How strongly is ¹³⁸Ba–²⁰Ne bound?

Let ρ = r/(6.2 Å) > 0 be the scaled separation in ¹³⁸Ba–²⁰Ne, and u = 1/ρ. At rotational quantum number J, in cm⁻¹,

H = −B d²/dρ² + BJ(J + 1)u² + V, B = 0.02512, V = −6.08u⁶ − 25.54u⁸ + 22.73u¹⁰.

B belongs to the reduced mass 17.46 daltons. V was fitted to counterpoise-corrected CCSD(T) energies in a diffuse triple-zeta basis from 5.3 to 11.7 Å (rms error 2% of the depth), so its coefficients are not the true long-range constants. The rounded numbers define H, whose continuum starts at 0.

Bound the lowest energy E at J = 0, and find the highest J at which H has a negative eigenvalue. All claims are about this model, not about experiment.

Bounds, including the tabulated min U and any figure marked "at least" or "at most", are rounded outwards (lower ones down, upper ones up). The percentages below come from the printed numbers.

V is lowest at u = 1.0254 (r = 6.046 Å), so E ≥ −9.073. The harmonic quantum there is 5.946. For any W(u), H = B(−d/dρ + W)(d/dρ + W) + U at J = 0, with U = V − 0.02512(W² + u² dW/du), so E ≥ min U. The wall 22.73u¹⁰ keeps U bounded below only if W has degree at most 5, with a top coefficient of at most 30.1 in size. With a constant and one power, the bounds and their slack (the distance to the best upper bound below, −6.368694) are:

W | min U | slack/zero-point energy (2.70)
18 − 18u | −8.7 | 86%
18 − 18u² | −8.2 | 68%
17.4 − 18u³ | −7.7 | 49%
16.9 − 17u⁴ | −7.24 | 32%
16.4 − 17u⁵ | −6.80 | 16%

The best of these has U ≈ −6.7563 + 14.0069u⁵ − 3.9448u⁶ − 25.5400u⁸ + 15.4703u¹⁰, with minima −6.756 at u = 0 and −6.800 at u = 1.02. Each row below adds the power for which the search found the highest bound (the time is for its last solution alone):

added | W | min U | slack | time
u³ | 13.8266 + 13.989u³ − 28.5667u⁵ | −6.3724 | 0.14% | 400 ms
u² | 15.4089 − 7.7412u² + 21.6619u³ − 30.0808u⁵ | −6.3705 | 0.067% | 900 ms
u⁴ | 15.9242 − 11.0494u² + 26.3785u³ − 2.0751u⁴ − 29.93u⁵ | −6.3700 | 0.048% | 200 ms
u | −0.13417 + 89.88228u − 204.740167u² + 228.79691u³ − 105.057836u⁴ − 9.49905u⁵ | −6.368748 | 0.0020% | 200 ms

From above, ρ^107 exp(−105ρ) has ⟨uⁿ⟩ = 210ⁿ(214 − n)!/214!. Its kinetic energy is 1.3002 and ⟨V⟩ = −5.8270 − 25.0706 + 23.3002, so E ≤ −6.297. With the same exponential, Ritz's method gives −6.3652 with ρ^106 to ρ^109, −6.368663 with ρ^104 to ρ^113 and −6.368694 with ρ^97 to ρ^126. The dissociation energy of ¹³⁸Ba–²⁰Ne thus lies in [6.368694, 6.368748] cm⁻¹, at least 70.1% of the well's depth. The harmonic level, min V plus half the quantum or −6.1, is too high by at least 0.26.

Rotation unbinds the pair once 0.02512J(J + 1) + U/u² ≥ 0 everywhere. With W = 0, V/u² ≥ −8.912, which rules out J ≥ 19. With W = 16.3u − 19.6u⁵,

U/u² ≈ −7.0836 + 12.4324u⁴ − 25.5400u⁶ + 13.0799u⁸ ≥ −7.1171,

and 0.02512·17·18 = 7.68672 rules out J ≥ 17. At J = 16, 60 powers of ρ give an energy of at most −0.0152. So the last bound rotational level of ¹³⁸Ba–²⁰Ne has J = 16.

Gaps and ratios use the printed bounds unless stated. Intermediate decimals and uncertified values are each rounded from full precision. The final lower bound is that of the W with 6 adjustable terms.